The best order of 6 unequal ions in a linear harmonic trap

6 classical particles move on the x axis: 4 of kind A (charge q = 2, trap energy x²), 1 of kind B (charge q = 3, trap energy 1.5x²) and 1 of kind C (charge q = 4, trap energy 2x²). A pair at distance r adds qq′/r. Find the order in the ground state, and enclose its energy E₀.

Bounds, including the cost of other orders, are rounded outwards (lower ones down, upper ones up), and the closest rival's energy down and its slack up. Percentages come from the printed bounds.

Clusters first. Write each trap energy as kx²/2. The k total 15, so Lagrange's identity bounds the trap energy below by Σ_pairs kk′r²/30, and each pair can be minimized alone.
pair | number | energy | best r | minimum
AA | 6 | (2/15)r² + 4/r | 2.466 | 2.4329
AB | 4 | (1/5)r² + 6/r | 2.466 | 3.6493
AC | 4 | (4/15)r² + 8/r | 2.466 | 4.8658
BC | 1 | (2/5)r² + 12/r | 2.466 | 7.2986
So E₀ ≥ 55.95. The sum of a triple's three such pair energies has the minimum (certified as below) AAA 8.143 (×4), ABA 10.728 (×6), ACA 13.263 (×6), ACB 17.347 (×4). Each pair lies in 4 triples, and dividing the total by 4 gives E₀ ≥ 61.47. The 15 clusters of 4, divided by 6, give 66.06. The 6 clusters of 5, divided by 4, give 69.69.

In a fixed order each pair energy is convex in x′ − x, so it lies above its tangent at trial positions, a constant force qq′/r². The particles then decouple. With G the net force on one from the others, minimizing kx²/2 − Gx gives E ≥ E_trial − Σ (kx − G)²/(2k) for that whole order. Take AABCAA at −2.88, −1.8, −0.72, 0.57, 1.77, 2.86. For each later particle, a row gives the distance, the pair energy and the force on that particle.
A₁ | 1.08, 3.7037, 3.429 | 2.16, 2.77778, 1.286 | 3.45, 2.31884, 0.672 | 4.65, 0.86022, 0.185 | 5.74, 0.69686, 0.121
A₂ | 1.08, 5.55556, 5.144 | 2.37, 3.37553, 1.424 | 3.57, 1.12045, 0.314 | 4.66, 0.85837, 0.184
B₃ | 1.29, 9.30233, 7.211 | 2.49, 2.40964, 0.968 | 3.58, 1.67598, 0.468
C₄ | 1.2, 6.66667, 5.556 | 2.29, 3.49345, 1.526
A₅ | 1.09, 3.66972, 3.367
particle | G | kx | slack
A₁ | −5.693 | −5.76 | 0.0011
A₂ | −3.637 | −3.6 | 0.00034
B₃ | −2.217 | −2.16 | 0.00054
C₄ | 2.225 | 2.28 | 0.00038
A₅ | 3.656 | 3.54 | 0.0034
A₆ | 5.666 | 5.72 | 0.00073
The rows' pair energies sum to 10.3574 + 10.90991 + 13.38795 + 10.16012 + 3.66972, and the trap adds 24.27430. The minimum for AABCAA is therefore in [72.7529, 72.7594].

trial for AABCAA | lower | upper | gap/E₀
equal spacing 1.1 from −2.75, matched to the equilibrium | 69.4 | 73.3 | 5.4%
equilibrium rounded to 0.1 | 72.713 | 72.774 | 0.084%
equilibrium rounded to 0.01 | 72.7529 | 72.7594 | 0.0089%
equilibrium rounded to 0.001 | 72.758679 | 72.758708 | 4.0×10⁻⁵%
Measured from the final upper bound, the cluster bounds leave 23%, 16%, 9.2% and 4.2%.

The closest rival, AAACBA, taken at −2.9, −1.83, −0.9, 0.23, 1.57, 2.82, has the unbalanced forces 0.067, −0.06, −0.113, 0.171, −0.064, −0.011, so it can't go below its energy less its slack, 72.897 − 0.010 = 72.887. Certifying all 15 orders (up to reflection) at their equilibria, in interval arithmetic, took 0.02 s.
rank | order | spacings | E, at least
1 | AABCAA | 1.07, 1.08, 1.29, 1.21, 1.08 | 72.758704
2 | AAACBA | 1.06, 0.93, 1.14, 1.33, 1.25 | 72.896
3 | AACABA | 1.08, 1.20, 1.13, 1.05, 1.24 | 72.908
4 | AABACA | 1.07, 1.07, 1.01, 1.15, 1.38 | 73.112
5 | AAABCA | 1.06, 0.92, 1.01, 1.31, 1.39 | 73.116
6 | AAACAB | 1.06, 0.93, 1.13, 1.17, 1.16 | 73.290
7 | ABAACA | 1.23, 1.03, 0.87, 1.14, 1.38 | 73.312
8 | AACAAB | 1.08, 1.20, 1.12, 0.90, 1.14 | 73.350
9 | AAAACB | 1.05, 0.91, 0.87, 1.13, 1.46 | 73.594
10 | ACAAAB | 1.38, 1.14, 0.86, 0.89, 1.14 | 73.76
11 | AAABAC | 1.06, 0.92, 1.00, 1.02, 1.23 | 73.96
12 | AABAAC | 1.06, 1.06, 1.00, 0.88, 1.22 | 74.00
13 | AAAABC | 1.05, 0.91, 0.86, 1.00, 1.39 | 74.09
14 | ABAAAC | 1.23, 1.03, 0.86, 0.87, 1.21 | 74.22
15 | BAAAAC | 1.13, 0.88, 0.85, 0.87, 1.21 | 74.68
The first equilibrium's energy is at most 72.758705. So 72.758704 ≤ E₀ ≤ 72.758705, and the ground state is AABCAA. Any inequivalent order costs at least 0.13 more, about 0.18% of E₀.